Li₄¹¹⁺ as a T: a lower bound from the local energy, built term by term

An electron moves around these fixed nuclei, with positions (x, y, z) in bohr:
  1: charge 3 at (−0.175, 0, 0)
  2: charge 3 at (0.525, 0, 0)
  3: charge 3 at (−0.175, 0.7, 0)
  4: charge 3 at (−0.175, −0.7, 0)
E is the ground-state energy. In atomic units, without the constant repulsion between the nuclei, H = −∇²/2 + V, where V is the sum over the nuclei of −(charge)/(distance from the nucleus). Write Δ for ∇².
A variational calculation with many Gaussians gives E ≈ −17.78 (computed). The task is to prove a lower bound without a basis set.

Terms that are alike share a coefficient, and are written as sums:
  Σ is over all the nuclei
  Σ_A is over nucleus 1
  Σ_B is over nucleus 2
  Σ_C is over nuclei 3 and 4
  Σ_K is over the pair (1, 2), 0.70 apart
  Σ_M is over the pairs (2, 3) and (2, 4), 0.99 apart
  Σ_T is over the triples (1, 2, 3) and (1, 2, 4)
Inside a sum, a, b and d are the electron's distances from the first, second and third nucleus. So |∇a| = 1 and Δa = 2/a, and c = ∇a·∇b is the cosine of the angle between the directions to the two nuclei. Also r² = x² + y² + z².

The local energy of φ = exp(−S) is
  W = Hφ/φ = V + ΔS/2 − |∇S|²/2.
For any state ψ, integration by parts gives ⟨ψ|H − W|ψ⟩ = ∫|∇ψ − ψ∇φ/φ|²/2 ≥ 0, so E ≥ inf W (Barta's inequality). Here S must be finite inside the region. It may have cusps, but no kink across a surface, which would add a delta function to W. W is concave in the coefficients of S, so optimizing them is a convex problem with one constraint for each configuration, and only a few constraints are active. Adding a multiple of f to S changes W at the rate Δf/2 − ∇S·∇f. It can raise the best bound by at most its coefficient times the sum of these rates, weighted by the active constraints' Lagrange multipliers. Limits are for ε → 0⁺. Where W diverges, the constraint is that its leading coefficient is not negative, and the rates are those of that coefficient. The rates use the printed coefficients. Multipliers and optimized values are only computed. The multipliers add up to 1, apart from those where W diverges, and negligible ones are left out. “Proved” means that W ≥ the bound was verified for all configurations by interval arithmetic on boxes, with 1/r as a coordinate far away, and with each pole bounded through its coefficient. Proved bounds are rounded down, and the gaps and their percentages come from the bounds and E as printed.

Start with S = α Σ_A(a) + β Σ_B(a) + γ Σ_C(a), a product of orbitals on all the nuclei. W's poles at the nuclei must not be negative, so α ≥ 3, β ≥ 3 and γ ≥ 3. But far away all the ∇a are parallel, so |∇S|² tends to at least 144, and the best bound is only −72. S needs each cusp only near its own nucleus.

Each new term comes from a scan of simple ones, with additive constants sized from the variational calculation. Every candidate in turn is added, with all the coefficients roughly optimized, and one is picked by how close its bound comes to the computed E, with a penalty for a long formula. The other candidates shown are sampled afterwards, favouring those that gain, but leaving out any that beat it or nearly tie. Pairs of the candidates shown are tried too, though some may be skipped. A pair is kept only if it looks clearly better than those tried that include the term picked and have no tiny coefficient. The search also tries dropping a term that it added earlier, or changing any additive constant in it. These tries are reported only when they are adopted.

Round 1. About 240 candidates are tried for a term δf, including these:
  f = Σ_M(ab/(1 + a + b)), Δf = Σ_M(2a/(b(1 + a + b)) + 2b/(a(1 + a + b)) + 2c/(1 + a + b) − 2a(2 + c)/(1 + a + b)² − 2b(2 + c)/(1 + a + b)² + 4ab(1 + c)/(1 + a + b)³).
  f = Σ_K(1/(a + b)), Δf = Σ_K(−2/(a(a + b)²) − 2/(b(a + b)²) + 4(1 + c)/(a + b)³).
  f = Σ_M((a − b)²), Δf = Σ_M(12 − 4a/b − 4b/a − 4c).
  f = 1/Σ(a), for which, with m for the sum, ∇m = Σ((1)∇a), Δm = Σ(2/a) and Δf = 2|∇m|²/m³ − Δm/m².
  f = Σ_M(a/(0.5 + b)), Δf = Σ_M(2/(a(0.5 + b)) − 2a/(b(0.5 + b)²) − 2c/(0.5 + b)² + 2a/(0.5 + b)³).
  f = ln(2 Σ_A(exp(−3a)) + Σ_B(exp(−3a)) + Σ_C(exp(−3a))).
With all the coefficients optimized again:
  f | best δ | bound
  Σ_M(ab/(1 + a + b)) | 12 | −22.1
  Σ_K(1/(a + b)) | −1.2 | −53.3
  Σ_M((a − b)²) | −1.3 | −21.3
  1/Σ(a) | −25 | −48.8
  Σ_M(a/(0.5 + b)) | −2.7 | −25.1
  ln(2 Σ_A(exp(−3a)) + Σ_B(exp(−3a)) + Σ_C(exp(−3a))) | −1.1 | −18.3
Keep ln(2 Σ_A(exp(−3a)) + Σ_B(exp(−3a)) + Σ_C(exp(−3a))), so that S = α Σ_A(a) + β Σ_B(a) + γ Σ_C(a) + δ ln(2 Σ_A(exp(−3a)) + Σ_B(exp(−3a)) + Σ_C(exp(−3a))).
With δ = −1.15, γ = 0.4, β = 0.48 and α = 0.2, E ≥ −18.31 is proved, which leaves a gap of 0.53 to the computed E.
At the optimum, the active constraints are:
  (1) (0.2, 0, 0.24), 0.40 from nucleus 2: multiplier 0.52
  (2) (−0.4, 0, 0), 0.23 from nucleus 1: multiplier 0.42
  (3) (0.61, 0, 0), 0.085 from nucleus 2: multiplier 0.04
  (4) (−0.22, 0.77, 0), 0.083 from nucleus 3: multiplier 0.02

Round 2. About 230 candidates are tried for a term ηf, including these:
  f = Σ_M((a − b)²/(a + b)²), Δf = Σ_M(4(a − b)/(a(a + b)²) − 4(a − b)/(b(a + b)²) + 4(1 − c)/(a + b)² − 4(a − b)²/(a(a + b)³) − 4(a − b)²/(b(a + b)³) + 12(1 + c)(a − b)²/(a + b)⁴).
  f = ln(Σ_A(exp(−4a)) + 0.5 Σ_B(exp(−4a)) + Σ_C(exp(−4a))).
  f = ln(Σ_A(exp(−4a)) + 1.5 Σ_B(exp(−4a)) + Σ_C(exp(−4a))).
  f = Σ_T(abd/(a + b + d)³).
  f = Σ_T(1/(a + b + d)).
  f = Σ_M((a − b)²).
  f = Σ_B(ln(0.05 + a²)), Δf = Σ_B(6/(0.05 + a²) − 4a²/(0.05 + a²)²).
With all the coefficients optimized again:
  f | rates at (1), (2), (3), (4) | weighted sum | best η | bound
  Σ_M((a − b)²/(a + b)²) | 0.96, 0.33, −28, −14 | −0.76 | no gain (meaning under about 1% of what is left to gain)
  ln(Σ_A(exp(−4a)) + 0.5 Σ_B(exp(−4a)) + Σ_C(exp(−4a))) | 3.1, 0.76, −21, −26 | 0.57 | 0.28 | −18.13
  ln(Σ_A(exp(−4a)) + 1.5 Σ_B(exp(−4a)) + Σ_C(exp(−4a))) | 1.25, 1.25, −25.7, −25.2 | −0.36 | no gain
  Σ_T(abd/(a + b + d)³) | −0.19, −0.15, 1.0, 0.50 | −0.11 | −0.60 | −18.26
  Σ_T(1/(a + b + d)) | −0.14, 3.1, 1.6, 2.2 | 1.3 | 0.078 | −18.21
  Σ_M((a − b)²) | 1.5, 0.47, −36, −21 | −0.88 | −0.023 | −18.28
  Σ_B(ln(0.05 + a²)) | 4.9, −6.9, 34, −7.2 | 0.87 | no gain
Keep ln(Σ_A(exp(−4a)) + 0.5 Σ_B(exp(−4a)) + Σ_C(exp(−4a))), so that S = α Σ_A(a) + β Σ_B(a) + γ Σ_C(a) + δ ln(2 Σ_A(exp(−3a)) + Σ_B(exp(−3a)) + Σ_C(exp(−3a))) + η ln(Σ_A(exp(−4a)) + 0.5 Σ_B(exp(−4a)) + Σ_C(exp(−4a))).
With η = 0.3, δ = −1.65, γ = 0.5, β = 0.404 and α = −0.1, E ≥ −18.15 is proved, which leaves a gap of 0.37.
At the optimum, the active constraints are:
  (1) (0.13, 0, 0.27), 0.41 from nucleus 1: multiplier 0.52
  (2) (−0.39, 0.55, 0), 0.26 from nucleus 3: multiplier 0.23
  (3) (−0.33, 0, 0), 0.16 from nucleus 1: multiplier 0.18
  (4) (0.65, 0, 0), 0.13 from nucleus 2: multiplier 0.07

Round 3. About 220 candidates are tried for a term ζf, including these:
  f = Σ_M((a − b)⁴), Δf = Σ_M(8(a − b)³/a − 8(a − b)³/b + 24(1 − c)(a − b)²).
  f = 1/(0.05 + r²), Δf = 8r²/(0.05 + r²)³ − 6/(0.05 + r²)².
  f = Σ_C(ln(1 + a)), Δf = Σ_C(2/(a(1 + a)) − 1/(1 + a)²).
  f = Σ_B(a²/(0.1 + a)), Δf = Σ_B(6/(0.1 + a) − 6a/(0.1 + a)² + 2a²/(0.1 + a)³).
  f = ln(0.5 Σ_A(exp(−3a)) + Σ_B(exp(−3a)) + Σ_C(exp(−3a))).
  f = ln(Σ(a)), for which, with m for the sum, ∇m = Σ((1)∇a), Δm = Σ(2/a) and Δf = Δm/m − |∇m|²/m².
  f = Σ_M(ln(0.05 + (a − b)²)), Δf = Σ_M(4(a − b)/(a(0.05 + (a − b)²)) − 4(a − b)/(b(0.05 + (a − b)²)) + 4(1 − c)/(0.05 + (a − b)²) + 8(a − b)²(c − 1)/(0.05 + (a − b)²)²).
With all the coefficients optimized again:
  f | rates at (1), (2), (3), (4) | weighted sum | best ζ | bound
  Σ_M((a − b)⁴) | 2.5, −4.1, 0.29, −36 | −2.1 | −0.015 | −18.11
  1/(0.05 + r²) | 67, 17, 90, 30 | 57 | 0.00037 | −18.11
  Σ_C(ln(1 + a)) | −0.39, 0.78, 0.32, −2.8 | −0.16 | −0.58 | −18.07
  Σ_B(a²/(0.1 + a)) | 1.49, −2.24, −2.64, 3.49 | 0.029 | no gain
  ln(0.5 Σ_A(exp(−3a)) + Σ_B(exp(−3a)) + Σ_C(exp(−3a))) | 1.6, −1.9, −1.3, −6.8 | −0.32 | no gain
  ln(Σ(a)) | 0.14, −0.92, −0.071, −2.5 | −0.33 | −0.23 | −18.09
  Σ_M(ln(0.05 + (a − b)²)) | −23, −4.3, −5.6, −24 | −16 | −0.0012 | −18.12
Keep Σ_C(ln(1 + a)), so that S = α Σ_A(a) + β Σ_B(a) + γ Σ_C(a) + δ ln(2 Σ_A(exp(−3a)) + Σ_B(exp(−3a)) + Σ_C(exp(−3a))) + η ln(Σ_A(exp(−4a)) + 0.5 Σ_B(exp(−4a)) + Σ_C(exp(−4a))) + ζ Σ_C(ln(1 + a)).
With ζ = −0.6, η = 0.2, δ = −1.53, γ = 0.86, β = 0.43 and α = −0.16, E ≥ −18.08 is proved, which leaves a gap of 0.30.
At the optimum, the active constraints are:
  (1) (0.16, 0, 0.28), 0.44 from nucleus 1: multiplier 0.5
  (2) (−0.29, 0.45, 0), 0.28 from nucleus 3: multiplier 0.24
  (3) (0.76, 0, 0), 0.24 from nucleus 2: multiplier 0.14
  (4) (−0.29, 0, 0), 0.12 from nucleus 1: multiplier 0.12

Round 4. About 210 candidates are tried for a term κf, including these:
  f = Σ_K((a − b)⁴), Δf = Σ_K(8(a − b)³/a − 8(a − b)³/b + 24(1 − c)(a − b)²).
  f = y²/(0.2 + r²), Δf = 2/(0.2 + r²) − 14y²/(0.2 + r²)² + 8r²y²/(0.2 + r²)³.
  f = y²/(0.5 + r²), Δf = 2/(0.5 + r²) − 14y²/(0.5 + r²)² + 8r²y²/(0.5 + r²)³.
  f = Σ_T(1/(a + b + d)).
With all the coefficients optimized again:
  f | rates at (1), (2), (3), (4) | weighted sum | best κ | bound
  Σ_K((a − b)⁴) | 0.0081, 0.13, −4.4, −10 | −1.8 | −0.057 | −17.997
  y²/(0.2 + r²) | 3.3, −2.2, 1.3, 3.5 | 1.7 | 0.016 | −18.052
  y²/(0.5 + r²) | 1.7, −1.1, 0.93, 1.7 | 0.92 | 0.040 | −18.046
  Σ_T(1/(a + b + d)) | 0.70, −0.025, 4.1, 0.25 | 0.95 | 0.063 | −18.021
Keep Σ_K((a − b)⁴), so that S = α Σ_A(a) + β Σ_B(a) + γ Σ_C(a) + δ ln(2 Σ_A(exp(−3a)) + Σ_B(exp(−3a)) + Σ_C(exp(−3a))) + η ln(Σ_A(exp(−4a)) + 0.5 Σ_B(exp(−4a)) + Σ_C(exp(−4a))) + ζ Σ_C(ln(1 + a)) + κ Σ_K((a − b)⁴).
With κ = −0.06, ζ = −0.7, η = 0.2, δ = −1.52, γ = 0.984, β = 0.45 and α = −0.238, E ≥ −18.01 is proved, which leaves a gap of 0.23.
At the optimum, the active constraints are:
  (1) (0.12, 0, 0.29), 0.41 from nucleus 1: multiplier 0.44
  (2) (−0.165, 0, 0.18), 0.18 from nucleus 1: multiplier 0.24
  (3) (−0.29, 0.45, 0), 0.28 from nucleus 3: multiplier 0.16
  (4) (0.85, 0, 0), 0.33 from nucleus 2: multiplier 0.11
  (5) (−0.25, 0.78, 0), 0.11 from nucleus 3: multiplier 0.05
  (6) (ε − 0.175, 0, 0), on nucleus 1: εW → α − 2.53δ − 3.47η − 1.37κ − 3 (to three digits), multiplier 0.058

Round 5. About 210 candidates are tried for a term νf, including these:
  f = ln(0.5 + r²), Δf = 6/(0.5 + r²) − 4r²/(0.5 + r²)².
  f = z²/(0.2 + r²)², Δf = 2/(0.2 + r²)² − 28z²/(0.2 + r²)³ + 24r²z²/(0.2 + r²)⁴.
  f = Σ_A(ln(0.5 + a²)), Δf = Σ_A(6/(0.5 + a²) − 4a²/(0.5 + a²)²).
  f = x/(0.05 + r²)², Δf = 24r²x/(0.05 + r²)⁴ − 20x/(0.05 + r²)³.
  f = Σ_B(ln(0.5 + a²)), Δf = Σ_B(6/(0.5 + a²) − 4a²/(0.5 + a²)²).
  f = Σ_M((a − b)²).
With all the coefficients optimized again:
  f | rates at (1), (2), (3), (4), (5), (6) | weighted sum | best ν | bound
  ln(0.5 + r²) | 1.3, 2.5, 0.23, −5.5, −4.9, 0 | 0.36 | 0.036 | −17.988
  z²/(0.2 + r²)² | −27, −19, 4.2, 1.2, 1.3, 0 | −16 | −0.0030 | −17.967
  Σ_A(ln(0.5 + a²)) | 0.37, 3.2, 1.3, −5.6, −4.3, 0 | 0.31 | 0.022 | −17.993
  x/(0.05 + r²)² | 18, 140, −17, 25, −5.9, 0 | 41 | no gain
  Σ_B(ln(0.5 + a²)) | 2.0, 0.065, −1.7, −1.0, −5.1, 0 | 0.26 | 0.16 | −17.959
  Σ_M((a − b)²) | 2.7, 3.8, −3.2, −4.4, −15, 0 | 0.35 | no gain
Keep Σ_B(ln(0.5 + a²)), so that S = α Σ_A(a) + β Σ_B(a) + γ Σ_C(a) + δ ln(2 Σ_A(exp(−3a)) + Σ_B(exp(−3a)) + Σ_C(exp(−3a))) + η ln(Σ_A(exp(−4a)) + 0.5 Σ_B(exp(−4a)) + Σ_C(exp(−4a))) + ζ Σ_C(ln(1 + a)) + κ Σ_K((a − b)⁴) + ν Σ_B(ln(0.5 + a²)).
With ν = 0.16, κ = −0.05, ζ = −0.7, η = 0.2, δ = −1.52, γ = 0.994, β = 0.2162 and α = −0.226, E ≥ −17.962 is proved, which leaves a gap of 0.18.

So far, S = −0.226 Σ_A(a) + 0.2162 Σ_B(a) + 0.994 Σ_C(a) − 1.52 ln(2 Σ_A(exp(−3a)) + Σ_B(exp(−3a)) + Σ_C(exp(−3a))) + 0.2 ln(Σ_A(exp(−4a)) + 0.5 Σ_B(exp(−4a)) + Σ_C(exp(−4a))) − 0.7 Σ_C(ln(1 + a)) − 0.05 Σ_K((a − b)⁴) + 0.16 Σ_B(ln(0.5 + a²))
gives E ≥ −17.962. The gap is 1.0% of the binding energy, −E.

The search went further. Those steps are left out, as each gained little or was not proved, but they did lead to a better bound. The best one proved is E ≥ −17.938, which leaves a gap of 0.16, and comes from
  S = −0.267 Σ_A(a) + 0.187 Σ_B(a) + 0.894 Σ_C(a) − 1.5 ln(2 Σ_A(exp(−3a)) + Σ_B(exp(−3a)) + Σ_C(exp(−3a))) + 0.18 ln(Σ_A(exp(−4a)) + 0.5 Σ_B(exp(−4a)) + Σ_C(exp(−4a))) − 0.6 Σ_C(ln(1 + a)) − 0.068 Σ_K((a − b)⁴) + 0.15 Σ_B(ln(0.5 + a²)) + 0.2√(0.5 + r²).